Moment bounds for two spin-1 ions bridged by a radical ligand

The cluster has seven orbitals and five electrons, with model parameters in eV:
- ions A and B: orbitals d₁, d₂ and d₃ at ε = −4.2, with d₁ raised by 0.5; U = 5, J = 0.8
- ligand L: orbital π at ε = −0.5; U = 3
Each atom has Σ εᵢnᵢ + U Σ nᵢ↑nᵢ↓, plus Kanamori's (U − 5J/2)nᵢnⱼ − 2J Sᵢ·Sⱼ + J(c†ᵢ↑c†ᵢ↓cⱼ↓cⱼ↑ + h.c.) for each pair of its orbitals. The hopping −t Σσ (c†ᵢσ cⱼσ + h.c.) has t = 0.5 for A(d₁)–L(π) and B(d₁)–L(π).

E(S) is this finite model's lowest energy with total spin S, measured from −12.1 eV, the rounded minimum without hopping. Do high-degree operators on single atoms or bilinears between atoms give the better lower bound?

Bounds are rounded outwards (lower ones down, upper ones up). Gaps and percentages come from the printed numbers, and those marked ≤ are rounded up.

Writing n(s) for n electrons with spin s, the interacting atoms have these lowest energies at and near their fillings:
- A and B: 1(1/2) at −4.2; 2(0) at −4.2; 2(1) at −5.8; 3(1/2) at −2.043; 3(3/2) at −4.3
- L: 0(0) at 0; 1(1/2) at −0.5; 2(0) at 2

Without hopping, a lowest state has 2(1) on A, 1(1/2) on L and 2(1) on B, at −5.8 − 0.5 − 5.8. With it, numerical eigenvectors give E(1/2) ≤ −0.18862, E(3/2) ≤ −0.20689 and E(5/2) ≤ −0.22474. For certified lower bounds we minimize ⟨H⟩ over symmetric moments that make ⟨X†Y⟩ positive semidefinite for X and Y in one list for the whole cluster, in a state annihilated by Σnᵢ − 5, by the total Sᶻ − S and S⁺, and by operators that lead to an impossible sector. The list always has 1, c, c† and the bilinears within each atom.

One route adds the bilinears between atoms, which gives the D, Q and G conditions. The other makes each interacting atom's density matrix positive, and adds the spin-½ parts of its cubic operators c†cc and quintic ones c†c†ccc, with adjoints, in which just one orbital, a hopping one, appears an odd number of times. For example, with A's orbitals numbered in order, the commutator of c₁↑ with that atom's energy is −3.7c₁↑ + 5n₁↓c₁↑ + 2.6n₂↑c₁↑ + 3.4n₂↓c₁↑ − 0.8S⁻₂c₁↓ + 0.8c†₁↓c₂↓c₂↑ + 2.6n₃↑c₁↑ + 3.4n₃↓c₁↑ − 0.8S⁻₃c₁↓ + 0.8c†₁↓c₃↓c₃↑. Spin dressing adds Sᶻc↑ + S⁻c↓, with an ion's spin and another atom's hopping electron.

constraints | moments for each S | seconds | E(1/2) ≥ | E(3/2) ≥ | E(5/2) ≥ | gap/|E(3/2)|
atomic density matrices | 90, 90, 90 | 0.3 | −0.915 | −0.851 | −0.22476 | 311%
those + cubic | 136, 136, 136 | 0.5 | −0.2685 | −0.2671 | −0.22476 | 29%
those + cubic + quintic | 386, 386, 386 | 2.7 | −0.2436 | −0.2433 | −0.22476 | 18%
DQG | 96, 96, 96 | 0.4 | −0.2008 | −0.20735 | −0.22475 | 0.22%
DQG + atomic density matrices | 134, 134, 134 | 0.5 | −0.1980 | −0.20690 | −0.22475 | ≤0.01%
both routes | 412, 412, 412 | 4.2 | −0.1927 | −0.20690 | −0.22475 | ≤0.01%
both + spin dressing | 529, 529, 529 | 5.7 | −0.18910 | −0.20690 | −0.22475 | ≤0.01%

For the quartet, which hopping takes down to −0.207 eV, DQG ends within 0.46 meV, while the atomic route leaves 36.41 meV. The trial states put the quartet 17.85 meV above the sextet, and the table proves at least 17.84 meV. These are some uncertified optimal moments for S = 3/2, each rounded on its own, where a hop is Σσ (c†c + h.c.).

mean of | first row | with cubic | DQG | last row | trial state, symmetrized
electrons in A(d₁) | 0.394 | 0.092 | 0.042 | 0.041 | 0.041
electrons in A(d₂) | 0.803 | 0.981 | 1.000 | 1.000 | 1.000
electrons in L(π) | 1.000 | 0.890 | 0.917 | 0.918 | 0.918
spin squared on A | 1.994 | 2.096 | 2.067 | 2.067 | 2.067
hop A(d₁)–L(π) | 1.254 | 0.526 | 0.381 | 0.380 | 0.380
spin product of A and B | 0.167 | −0.164 | −0.994 | −0.995 | −0.995

Scaling every hopping changes the comparison as follows, leaving out S = 5/2 (within 1 meV throughout).

S | factor | E(S) ≤ | with cubic | gap | DQG | gap
1/2 | 0.25 | −0.01271 | −0.0160 | 26% | −0.01355 | 6.6%
1/2 | 0.5 | −0.0500 | −0.0656 | 31% | −0.0533 | 6.6%
1/2 | 2 | −0.6378 | −0.979 | 53% | −0.814 | 28%
1/2 | 4 | −2.8569 | −3.263 | 14% | −3.216 | 13%
3/2 | 0.25 | −0.014109 | −0.0160 | 13% | −0.014148 | 0.28%
3/2 | 0.5 | −0.05535 | −0.0655 | 18% | −0.05550 | 0.27%
3/2 | 2 | −0.6860 | −0.967 | 41% | −0.6928 | 0.99%
3/2 | 4 | −2.7947 | −3.123 | 12% | −2.910 | 4.1%